CH₃ torsion in 3-fluoroanisole: the A–E splitting

The CH₃ group of 3-fluoroanisole (SMILES COc1cccc(F)c1), with the dihedral C(on the substituted side)–C–O–C near 5°, turns about its C–O bond. In cm⁻¹, on 2π-periodic functions,

H = −5.26 d²/dφ² + V, V = 1273(1 − cos 3φ)/2 − 248(1 − cos 6φ)/2.

V was fitted to MP2/def2-TZVP energies along a relaxed scan, and F = 5.26 comes from the reduced moment of inertia; the rounded numbers define H.

H mixes the waves exp(imφ) only within a class of m modulo 3. Let E_A and E_E be the lowest levels for m ≡ 0 and m ≡ 1, and bound δ = E_E − E_A. All claims are about this model, not about experiment.

Bounds, including derived ones, are rounded outwards (lower ones down, upper ones up). Widths, ratios and the difference of two Ritz values come from the printed numbers.

With c = cos 3φ, V = 388.5 − 636.5c + 248c² ≥ 0. The positive function exp(bc) has local energy Hψ/ψ = V + 47.34(bc − b²(1 − c²)). At b = 1.4 that is 295.7136 − 570.224c + 340.7864c², least at c = 0.837, so by Barta's inequality both levels are at least 57.1.

In plane waves the diagonal is 5.26m² + 512.5, and m is coupled to m ± 3 by −318.25 and to m ± 6 by 62. For E_E keep the 5 waves m = −5, −2, 1, 4, 7, whose diagonal entries are 644, 533.54, 517.76, 596.66, 770.24. The lowest eigenvector of this block is about (0.249, 0.571, 0.653, 0.410, 0.130), and gives E_E ≤ 75.6.

Since V ≥ 0 and E_E ≤ 75.6, on the omitted waves H − E_E is at least the diagonal matrix 5.26m² − 75.6, which is 261.04 at m = −8, 450.4 at m = 10, 560.86 at m = −11 and 813.34 at m = 13, and larger beyond. Eliminating them (a Schur complement) therefore takes at most Σₘ H_am H_mb/(5.26m² − 75.6) from the block, as a matrix in a and b. The corners lose 318.25²/261.04 + 62²/560.86 = 394.85 at m = −5 and 318.25²/450.4 + 62²/813.34 = 229.60 at m = 7; the off-diagonal entries beside them lose −75.6 and −43.8, and the diagonal loses 14.7 at m = −2 and 8.53 at m = 4. With 48.4 subtracted from its diagonal, the lowered block has the positive pivots 200.7, 177.1, 115.9, 49.45, 5.3. So E_E ≥ 48.4.

Keeping more waves of least |m| in each class gives:

waves | E_A | E_E | δ | width/final δ | time
1 | ≤ 512.5 | ≤ 517.8 | no bound | – | 2 ms
3 | [−855, 114] | [−7165, 118] | [−7279, 973] | 4.9×10⁸ | 7 ms
5 | [65.21, 74.26] | [48.4, 75.6] | [−26, 11] | 2200000 | 10 ms
7 | [71.988, 72.000] | [71.93, 72.04] | [−0.07, 0.06] | 7800 | 30 ms
9 | [71.988, 72.000] | [71.987, 72.001] | [−0.013, 0.013] | 1600 | 40 ms
11 | [71.99166, 71.99197] | [71.99155, 71.99230] | [−0.0005, 0.0007] | 72 | 70 ms
13 | [71.99174254, 71.99174341] | [71.9917590, 71.9917605] | [1.55×10⁻⁵, 1.80×10⁻⁵] | 0.15 | 90 ms
15 | [71.99174260, 71.99174282] | [71.99175926, 71.99175962] | [1.644×10⁻⁵, 1.702×10⁻⁵] | 0.035 | 100 ms
17 | [71.99174263585, 71.99174263640] | [71.9917593202, 71.9917593240] | [1.66838×10⁻⁵, 1.66882×10⁻⁵] | 0.00026 | 200 ms
19 | [71.99174263593, 71.99174263597] | [71.99175932076, 71.99175932080] | [1.668479×10⁻⁵, 1.668487×10⁻⁵] | 4.8×10⁻⁶ | 200 ms

With 1 wave the omitted floor, 47.34 at |m| = 3, is not above the rounded upper bound 512.5, so E_A has no Schur bound. Barta's bound misses E_A by 15, or 900000 times δ, and the Schur bound overtakes it with 5 waves. The two levels' brackets separate with 13 waves. The difference of two Ritz values is no bound: with 11 waves it is 0.00033. For 3-fluoroanisole the splitting is 500.19 to 500.20 kHz, 3.17×10⁻⁶ of the free rotor's value 5.26 cm⁻¹.

Changing one thing at a time:

change | waves | E_A | δ | lower end/1.668479×10⁻⁵
CD₃ (F = 2.66) | 25 | [49.260, 49.261] | [1.006×10⁻⁸, 1.007×10⁻⁸] | 0.000603
CT₃ (F = 1.79) | 27 | [39.576, 39.577] | [3.844×10⁻¹¹, 3.845×10⁻¹¹] | 2.30×10⁻⁶
cos 6φ term dropped | 19 | [119.70, 119.71] | [2.51148×10⁻⁶, 2.51154×10⁻⁶] | 0.151
coefficient 1273 lowered to 1100 | 17 | [59.318, 59.319] | [6.919×10⁻⁵, 6.920×10⁻⁵] | 4.15
coefficient 1273 raised to 1500 | 19 | [86.583, 86.584] | [2.937×10⁻⁶, 2.938×10⁻⁶] | 0.176

Without the term in cos 6φ H is Mathieu's operator with q = 1273/47.34 ≈ 26.8906. The deep-well formula 284.04·√(2/π)·q^(3/4)·exp(−4√q) gives 2.625×10⁻⁶, which is 1.05 times the certified 2.51148×10⁻⁶.

Gaps and ratios use the printed bounds unless stated. Intermediate decimals and uncertified values are each rounded from full precision. The final splitting is the row with 19 waves.